The saturation field of the ionic Hubbard model on the square lattice

Spin-½ electrons move on an infinite two-dimensional lattice with sites A and B in each cell. Each cell's bonds, with the far end's cell offset in brackets, are A–B, B–A(1,0), B–A(0,1), B–A(1,1). Each site has four bonds.

  H = −Σ_bonds t T_ij + Σ_sites [(U/2) q_i² + ε q_i],

with T_ij = Σ_σ (c†_iσ c_jσ + h.c.) and q_i = n_i − 1. Here t = 1 and U = 6; ε = −2 on A; ε = 2 on B. There is n = 1 electron per site. A field adds −ω times the total Sᶻ. What is the least ω = ω_c at which the state with all spins up is a ground state?

Bounds are rounded outwards (lower ones down, upper ones up), and Lanczos's values of Δ up; a tiny safety margin can shift even round values. Percentages come from the printed bounds.

A lower bound on ω_c. The polarized state cannot hop, and is an eigenstate of H with energy 0 per site. If one flipped spin changes H by Δ, a dilute gas of them wins for ω < −Δ. Apply S⁻_A − S⁻_B, summed over the cells R with phase exp(ik·R) at k = (0, 0). Lanczos's recursion from this state has the diagonal elements 0, 6, 6, 6, 6 and squared couplings 16, 36, 76/9, 6836/171. Two vectors give Δ = 3 − √(9 + 16) ≤ −2.0000, and further ones −3.1055, −3.2471 and −3.3833.
A larger basis has every configuration, up to translation, that H reaches in a few steps from a flip within one site. With 122 of them, the lowest Δ is about −3.420 at k = (0, 0), −2.999 at (0, π/2), −1.934 at (0, π), −3.052 at (π/3, π/3), −2.207 at (2π/3, 2π/3), −1.825 at (π, π/2) and −1.710 at (π, π). At k = (0, 0) the proved bounds are:
steps | configurations | ω_c is at least
1 | 10 | 2.4433
2 | 26 | 3.1055
3 | 50 | 3.3132
4 | 82 | 3.3891
6 | 170 | 3.4327
9 | 362 | 3.4421
12 | 626 | 3.4430
The flip can also fall apart. A hole at k = (0, 0) changes H by at most −1.4721, and a distant down electron at k = (0, 0) by at most −1.4721, so ω_c ≥ 2.9442, which is no better.

An upper bound. Spread the terms of one cell of H − ωSᶻ − μ Σ q_i over equivalent places in a cluster operator h. The whole is then a positive sum of symmetric copies of h, so if all spins up is lowest in each, it is an exact ground state. The table has the least ω for which this was proved, with each type of term's total shared equally and with the shares optimized. Sites are named by position, so B10 is site B of cell (1,0).
row | sites | bonds | equal weights | optimized | excess over 3.443 | seconds
(a) | A00 B00 | 1 | 6.001 | 6.001 | 74% | <0.1
(b) | A00 B00 A01 | 2 | 5.152 | 5.152 | 50% | <0.1
(c) | B00 A01 B01 A11 | 4 | 4.913 | 4.913 | 43% | <0.1
(d) | A00 B00 A01 A10 | 3 | 4.704 | 4.704 | 37% | 0.1
(e) | A00 B00 A01 B01 A11 | 5 | 5.026 | 4.570 | 33% | 0.3
(f) | A00 B00 A01 A10 A11 | 4 | 4.417 | 4.417 | 28% | 0.2
(g) | B00 A01 B01 A10 B10 A11 | 7 | 4.859 | 4.456 | 29% | 0.7
(h) | A00 B00 A01 B01 A10 A11 | 6 | 5.083 | 4.334 | 26% | 0.8
(i) | A00 B00 A01 B01 A10 B10 A11 | 8 | 5.168 | 4.259 | 24% | 3

Row (a), with sites numbered from 1 as listed, has bonds 12. At ω = 6.01 and μ = 0, take
  h = −4 T_12 + 3 q_1² + 3 q_2² − 2 q_1 + 2 q_2 − 6.01 Sᶻ_1 − 6.01 Sᶻ_2.
All spins up has −6.01. With Sᶻ lower by ½, 1, 3/2, … the lowest levels exceed that by about 1.53, 0.01, 7.54, 12.02. So ω_c ≤ 6.01. The table's 6.001 has a separate certificate, not shown, with less rounded coefficients.

Row (b) has bonds 12 23. At ω = 5.16 and μ = 1.104, take
  h = −4(T_12 + T_23)/2 + 3(q_1² + q_3²)/2 + 3 q_2² − 3.104(q_1 + q_3)/2 + 0.896 q_2 − 5.16(Sᶻ_1 + Sᶻ_3)/2 − 5.16 Sᶻ_2.
All spins up has −5.16. The levels exceed that by about 0.002, 0.006, 0.63, 2.28, 7.18, 10.32. So ω_c ≤ 5.16. The table's 5.152 has a separate certificate.

Row (f) has bonds 12 23 24 25. At ω = 4.42 and μ = 0.736, take
  h = −4(T_12 + T_23 + T_24 + T_25)/4 + 3(q_1² + q_3² + q_4² + q_5²)/4 + 3 q_2² − 2.736(q_1 + q_3 + q_4 + q_5)/4 + 1.264 q_2 − 4.42(Sᶻ_1 + Sᶻ_3 + Sᶻ_4 + Sᶻ_5)/4 − 4.42 Sᶻ_2.
All spins up has −4.42. The levels exceed that by about 0.0006, 0.002, 0.33, 0.77, 1.24, 1.78, 2.31, 2.85, 6.93, 8.84. So ω_c ≤ 4.42. The table's 4.417 has a separate certificate.

Row (h) has bonds 12 23 25 26 34 46. At ω = 4.34 and μ = 0.623, take
  h = −1.573(T_12 + T_25)/2 − 1.926(T_23 + T_26)/2 − 0.501(T_34 + T_46)/2 + 1.064(q_1² + q_5²)/2 + 1.936(q_3² + q_6²)/2 + 2.812 q_2² + 0.188 q_4² − 1.089(q_1 + q_5)/2 − 1.534(q_3 + q_6)/2 + 1.336 q_2 + 0.041 q_4 − 1.695(Sᶻ_1 + Sᶻ_5)/2 − 2.645(Sᶻ_3 + Sᶻ_6)/2 − 3.783 Sᶻ_2 − 0.557 Sᶻ_4.
All spins up has −4.34. The levels exceed that by about 0.001, 0.002, 0.19, 0.42, 0.63, 1.14, 1.70, 2.30, 2.90, 3.50, 7.03, 8.68. So ω_c ≤ 4.34. The table's 4.334 has a separate certificate.

Row (i) is best, and equal weights reach only 4.417. Result: 3.443 ≤ ω_c ≤ 4.259. So no larger complex can lie more than 0.816 per flip below the best of the trial states. The upper bound comes from row (i), by a separate certificate that is not shown.